18 spin-polarized electrons on Haldane's sphere at 2l = 32 with V₁ repulsion

N = 18 spin-polarized electrons share the 33 orbitals of one Landau level on a sphere, a finite shell with l = 16. That is one flux quantum below the value 2l = 2 N − 3 of the Moore–Read ν = 1/2 state. With n_m the number of pairs of angular momentum 2l − m (m odd), and Haldane's pseudopotentials V_m as coefficients,
H = n₁.
Bound the ground-state energy E.

Bounds are rounded outwards (lower ones down, upper ones up), and the certificate's constant down. Gaps come from the printed numbers.

The 16 numbers n_m ≥ 0 sum to 153. Spread evenly over the pair states they give 18.26, the mean energy of all 1.0×10⁹ states. The occupations 100011111100000011111110000011110 of the L_z orbitals give E ≤ 12.92. An unrestricted determinant (0.3 s) gives E ≤ 12.06. Gaps to the best upper bound are given as shares of the 6.20 gained below that mean.

Minimizing ⟨H⟩ over mean n_m, under conditions that every state obeys, bounds E from below. The rank-k density multipole has the square G_k = 18 + 2 Σ R_k(m) n_m ≥ 0, where the 6j symbol in R_k(m) = 33(−1)^m{16 16 32−m; 16 16 k} makes it a polynomial in x = (32 − m)(33 − m)/544 − 1: R₁ = x, R₂ = (1632 x² + 3 x − 544)/1085. The 15 holes form h_m = n_m − (1/11) w_m ≥ 0 pairs in a channel of w_m states, so n₁ ≥ 63/11, n₃ ≥ 59/11, n₅ ≥ 5 and so on.
The G_k with k ≤ 4 leave the bound at the trivial 0.
With G₁, …, G₅ alone, the minimum 1.79 has n₁ ≈ 1.79, n₃ ≈ 48.57, n₉ ≈ 7.08, n₁₁ ≈ 56.87, n₂₁ ≈ 15.16 and n₂₃ ≈ 23.52, where R₅ ≈ −0.351, −0.188, 0.045, −0.246, 0.422, 0.342 and G₁ = G₂ = G₃ = G₄ = G₅ = 0. Dually, with rounded multipliers, every V_m ≥ 0.1798 + 0.5572 R₁ + 0.7537 R₂ + 0.7602 R₃ + 0.5260 R₄ + 0.2617 R₅, and Σ R_k n_m ≥ −9, so E ≥ 153·0.1798 − 9·2.8588 ≥ 1.78.
With G₁, …, G₆ alone, the minimum 2.84 has n₁ ≈ 2.847, n₃ ≈ 45.63, n₉ ≈ 25.33, n₁₁ ≈ 33.74, n₁₉ ≈ 21.58, n₂₁ ≈ 17.44 and n₃₁ ≈ 6.43, where R₆ ≈ −0.451, 0.131, −0.314, −0.195, 0.001, −0.296, 0.923 and G₁ = G₂ = G₃ = G₄ = G₅ = G₆ = 0. Dually, again with rounded multipliers, every V_m ≥ 0.2026 + 0.5714 R₁ + 0.7936 R₂ + 0.7915 R₃ + 0.5856 R₄ + 0.3029 R₅ + 0.0845 R₆, so E ≥ 153·0.2026 − 9·3.1295 ≥ 2.83.
With G₁, …, G₁₀ alone, the minimum 2.89 has n₁ ≈ 2.89, n₃ ≈ 45.49, n₉ ≈ 27.11, n₁₁ ≈ 30.62, n₁₇ ≈ 7.68, n₁₉ ≈ 16.01, n₂₁ ≈ 9.79, n₂₃ ≈ 8.02 and n₃₁ ≈ 5.38, where R₁₀ ≈ −0.198, −0.109, −0.225, −0.076, −0.271, −0.106, 0.270, 0.228, 0.798 and G₁ = G₂ = G₃ = G₄ = G₅ = G₆ = G₉ = G₁₀ = 0.
Each row gives the bound, and the multipole that its minimum violates most, both from unrounded n_m.
conditions | E ≥ | gap | worst multipole | time
G_k, k ≤ 4 | 0.00 | 195% | G₅ = −62 | 1 ms
G_k, k ≤ 5 | 1.79 | 166% | G₁₃ = −34 | 2 ms
G_k, k ≤ 6 | 2.84 | 149% | G₁₃ = −14 | 3 ms
G_k, k ≤ 8 | 2.84 | 149% | G₁₃ = −14 | 5 ms
G_k, k ≤ 10 | 2.89 | 148% | G₁₃ = −21 | 7 ms
G_k, k ≤ 12 | 2.96 | 147% | G₁₃ = −27 | 10 ms
G_k, k ≤ 16 | 4.88 | 116% | G₂₅ = −2.8 | 20 ms
G_k, k ≤ 20 | 4.88 | 116% | G₂₅ = −2.8 | 20 ms
G_k, k ≤ 28 | 4.88 | 116% | all ≥ 0 | 30 ms
all G_k, holes | 5.72 | 102% | all ≥ 0 | 0.7 s

A rounded certificate for the full linear program subtracts
h₁
from H, leaving the constant 5.72727 and pair energies ≥ 0.00000. So E ≥ 0 + 5.72727 ≥ 5.72. The best trial state's excess of 6.34 over that sits, by unrounded values, in h₁ (100%).

For cubic O, O†O + OO† has no three-body part, so it constrains the n_m too. Its positivity for O = a†a†a† (T1: 43 blocks up to 6×6, 70 ms) gives 6.80 (gap 85%). Adding O = a†a†a (T2: 47 blocks up to 16×16, 0.2 s) gives 8.79 (gap 53%). In all, 8.79 ≤ E ≤ 12.06, with the lower bound from the run with T2, whose own certificate isn't printed.

The mean n_m for m ≤ 19 at each optimum, and the structure factor from all the unrounded n_m (uncertified):
m | x | spread evenly | linear program | + T1, T2 | best trial
1 | 0.82 | 18.26 | 5.73 | 8.80 | 12.06
3 | 0.60 | 17.10 | 36.29 | 26.81 | 21.26
5 | 0.39 | 15.94 | 9.86 | 15.58 | 17.36
7 | 0.19 | 14.78 | 4.64 | 10.30 | 12.29
9 | 0.01 | 13.62 | 20.56 | 13.13 | 12.71
11 | −0.15 | 12.46 | 12.51 | 16.03 | 14.26
13 | −0.30 | 11.30 | 16.07 | 13.42 | 13.39
15 | −0.44 | 10.14 | 5.62 | 10.16 | 10.64
17 | −0.56 | 8.98 | 12.58 | 7.38 | 8.10
19 | −0.67 | 7.82 | 3.67 | 6.78 | 6.91
G_k/18 for k = 1, …, 12, linear program: 0, 0.13, 0, 0, 0, 0.79, 2.47, 1.79, 1.31, 0, 0, 0.
+ T1, T2: 0.00, 0.05, 0.11, 0.21, 0.37, 0.86, 1.85, 1.07, 0.73, 0.52, 0.38, 0.26.
Best trial: 0.05, 0.14, 0.25, 0.37, 0.47, 0.81, 1.30, 0.66, 0.61, 0.56, 0.50, 0.43.

Adding ⟨H⟩ ≤ 12.06 and extremizing each quantity proves that every ground state has 16.25 ≤ ⟨n₃⟩ ≤ 27.31, 2.70 ≤ ⟨G₇⟩ ≤ 39.87 and G₁ ≤ 13.0. As L(L + 1) = 272 G₁, its angular momentum is L ≤ 58, out of a possible 135.